A sum of squares for a compass model in a field on an infinite chain of period three

Each site has a spin ½ with Pauli matrices X, Y, Z, and a string is a product of these. H is the sum of h over all shifts of the site numbers by multiples of 3. Enclose the ground-state energy per cell, e₀, for
  (a) h = Y₁Y₂ + X₂X₃ + 2Z₃Z₄ − X₁ − X₂ − X₃
  (b) h = 2Z₁Z₂ − Y₂Y₃ − X₃X₄ − Y₁ − 2Y₂ − Y₃
  (c) h = −4Z₁Z₂ − 4X₂X₃ − Y₃Y₄ − 2Z₁ − Z₂ − 2Z₃

Bounds are rounded outwards (lower ones down, upper ones up). Unless stated otherwise, percentages come from the rounded numbers as printed.

(a) Giving each term its own lowest eigenvalue, e₀ ≥ −7. The aim is to write the energy as a constant plus squares A†A, whose means cannot be negative. H is unchanged by shifts. Average the ground state over them, and write ≃ between operators that then have equal means. In A†A, two strings with real coefficients leave a cross term only if they commute, and a relative factor i reverses that. Take
  A₁ = 1 + X₂X₃ − X₂ − X₃
    A₁² = 4 + 4X₂X₃ − 4X₂ − 4X₃
  A₂ = 5 + 4Z₃Z₄ + 2Y₄Y₅ − 2X₄
    A₂² = 49 + 40Z₃Z₄ + 20Y₄Y₅ − 20X₄ ≃ 49 + 40Z₃Z₄ + 20Y₁Y₂ − 20X₁
Let W = 5A₁² + A₂², and compare it with the energy term by term:
operator | coefficient in W | in 20h
Y₁Y₂ | 20 | 20
X₂X₃ | 5·4 = 20 | 20
Z₃Z₄ | 40 | 40
X₁ | −20 | −20
X₂ | 5·(−4) = −20 | −20
X₃ | 5·(−4) = −20 | −20
1 | 5·4 + 49 = 69 | 0
So 20h ≃ W − 69. As ⟨W⟩ ≥ 0, e₀ ≥ −3.45.

For an upper bound, start from the uniform mixture with X₂ = 1, Z₃Z₄ = −1, repeated every three sites. With c = cos θ and s = sin θ, U = exp(iθG/2) has U†PU = cP + i·sPG if P anticommutes with G. Apply U, with all its repeats, in turn for
  G = Z₃Y₄, c₁ = 15/17, s₁ = 8/17
  G = Y₁Z₂, c₂ = 24/25, s₂ = 7/25
Only products of the fixed strings have nonzero means in the starting state, so ⟨Y₁Y₂⟩ = −s₂ = −7/25, ⟨X₂X₃⟩ = ⟨X₃⟩ = 0, ⟨Z₃Z₄⟩ = −c₁c₂ = −72/85, ⟨X₁⟩ = s₁c₂ = 192/425, ⟨X₂⟩ = c₂ = 24/25. This gives ⟨h⟩ = −7/25 + 2·(−72/85) − 192/425 − 24/25 = −1439/425 ≤ −3.3858.

Hence −3.45 ≤ e₀ ≤ −3.3858, a gap of 1.9% of the trial energy's depth below the spectrum's mean (at 0). A ring of 12 sites gives −3.419 (uncertified). Of the unrounded lower bound's slack in that ring, in shares rounded to add up, the squares in turn hold 64%, 36%.

(b) Term by term, e₀ ≥ −8. Average as before. Take
  A₁ = 7 + 3Z₁Z₂ − 6Y₂Y₃ − 2iY₂Z₃X₄
    A₁†A₁ = 98 + 42Z₁Z₂ − 84Y₂Y₃ − 12Z₁X₂Z₃X₄ − 24X₃X₄
  A₂ = 6X₃X₄ − 2Y₄ − iZ₁X₂ − 6iZ₃X₄
    A₂†A₂ = 77 − 72Y₃ + 24Z₃Z₄ + 12Z₁X₂Z₃X₄
  A₃ = 4 + 9Z₄Z₅ − iZ₃X₄ + 9iZ₄X₅
    A₃†A₃ = 179 + 72Z₄Z₅ + 18Z₃Y₄Z₅ − 162Y₅ ≃ 179 + 72Z₁Z₂ + 18Z₃Y₄Z₅ − 162Y₂
  A₄ = 6X₃ − 11X₄ − 3iZ₃ + 8iZ₄ + 6iY₄Z₅
    A₄†A₄ = 266 − 132X₃X₄ − 36Y₃ − 176Y₄ + 132Z₄Z₅ − 48Z₃Z₄ − 36Z₃Y₄Z₅ ≃ 266 − 132X₃X₄ − 36Y₃ − 176Y₁ + 132Z₁Z₂ − 48Z₃Z₄ − 36Z₃Y₄Z₅
Let W = 2A₁†A₁ + 2A₂†A₂ + 2A₃†A₃ + A₄†A₄:
operator | in W | in 180h
Z₁Z₂ | 2·42 + 2·72 + 132 = 360 | 360
Y₂Y₃ | 2·(−84) = −168 | −180
X₃X₄ | 2·(−24) − 132 = −180 | −180
Y₁ | −176 | −180
Y₂ | 2·(−162) = −324 | −360
Y₃ | 2·(−72) − 36 = −180 | −180
Z₁X₂Z₃X₄ | 2·(−12) + 2·12 = 0 | 0
Z₃Z₄ | 2·24 − 48 = 0 | 0
Z₃Y₄Z₅ | 2·18 − 36 = 0 | 0
1 | 2·98 + 2·77 + 2·179 + 266 = 974 | 0
So 180h ≃ W − 974 − 12Y₂Y₃ − 4Y₁ − 36Y₂. As ⟨W⟩ ≥ 0 and no string's mean exceeds 1 in size, e₀ ≥ (−974 − 12 − 4 − 36)/180 = −57/10 = −5.7.

For an upper bound, take the state (unnormalized, with Z = 1 on ↑), repeated every three sites:
  2|↑↑↑⟩ + 4i|↑↑↓⟩ + 5i|↑↓↑⟩ − 3|↑↓↓⟩ + 3i|↓↑↑⟩ − 5|↓↑↓⟩ − 4|↓↓↑⟩ − 2i|↓↓↓⟩ on sites 3, 4 and 5, with ⟨Y₃⟩ = 26/27, ⟨Y₄⟩ = 22/27, ⟨Y₅⟩ = 23/27, ⟨X₃X₄⟩ = 7/27, ⟨Z₄Z₅⟩ = −14/27
A term's mean is the product of its parts' means in the blocks. This gives ⟨h⟩ = 2·(−14/27) − (23/27)·(26/27) − 7/27 − 22/27 − 2·(23/27) − 26/27 = −4081/729 ≤ −5.5980.

Hence −5.7 ≤ e₀ ≤ −5.5980, a gap of 1.8% of the trial energy's depth below the spectrum's mean (at 0). A ring of 12 sites gives −5.622. The squares hold 11%, 14%, 17%, 16%, and the leftover terms 42%.

(c) Term by term, e₀ ≥ −14. Average as before. Take
  A₁ = 5 − 2Y₃Y₄ − 5Z₄ + iY₂X₃ − 4iX₂Y₃ + 4iZ₁Y₂X₃
    A₁†A₁ = 87 − 20Y₃Y₄ − 50Z₄ − 4Y₂Z₃Y₄ − 16Z₁Y₂Z₃Y₄ − 8Z₂Z₃ + 8Z₁ − 32Z₁Z₂Z₃ ≃ 87 − 20Y₃Y₄ − 42Z₁ − 4Y₂Z₃Y₄ − 16Z₁Y₂Z₃Y₄ − 8Z₂Z₃ − 32Z₁Z₂Z₃
  A₂ = 9 − 4Z₁Z₂ − 4X₂X₃ − Z₂ − 2Z₃ + iX₂Z₃Y₄
    A₂†A₂ = 119 − 72Z₁Z₂ − 72X₂X₃ − 18Z₂ − 36Z₃ + 8Z₁ + 16Z₁Z₂Z₃ + 8Z₁Y₂Z₃Y₄ − 8Y₃Y₄ + 4Z₂Z₃ + 2Y₂Z₃Y₄
Let W = A₁†A₁ + 2A₂†A₂:
operator | in W | in 36h
Z₁Z₂ | 2·(−72) = −144 | −144
X₂X₃ | 2·(−72) = −144 | −144
Y₃Y₄ | −20 + 2·(−8) = −36 | −36
Z₁ | −42 + 2·8 = −26 | −72
Z₂ | 2·(−18) = −36 | −36
Z₃ | 2·(−36) = −72 | −72
Y₂Z₃Y₄ | −4 + 2·2 = 0 | 0
Z₁Y₂Z₃Y₄ | −16 + 2·8 = 0 | 0
Z₂Z₃ | −8 + 2·4 = 0 | 0
Z₁Z₂Z₃ | −32 + 2·16 = 0 | 0
1 | 87 + 2·119 = 325 | 0
So 36h ≃ W − 325 − 46Z₁. Thus e₀ ≥ (−325 − 46)/36 = −371/36 ≥ −10.3056.

For an upper bound, take the state, repeated every three sites:
  4|↑↑↑⟩ + |↑↓↓⟩ on sites 1, 2 and 3, with ⟨Y₁⟩ = ⟨Y₃⟩ = 0, ⟨Z₁⟩ = 1, ⟨Z₂⟩ = ⟨Z₃⟩ = ⟨Z₁Z₂⟩ = 15/17, ⟨X₂X₃⟩ = 8/17
This gives ⟨h⟩ = −4·(15/17) − 4·(8/17) − 2 − 15/17 − 2·(15/17) = −171/17 ≤ −10.0588.

Hence −10.3056 ≤ e₀ ≤ −10.0588, a gap of 2.5% of the trial energy's depth below the spectrum's mean (at 0). A ring of 12 sites gives −10.124. The squares hold 44%, 50%, and the leftover terms 6%.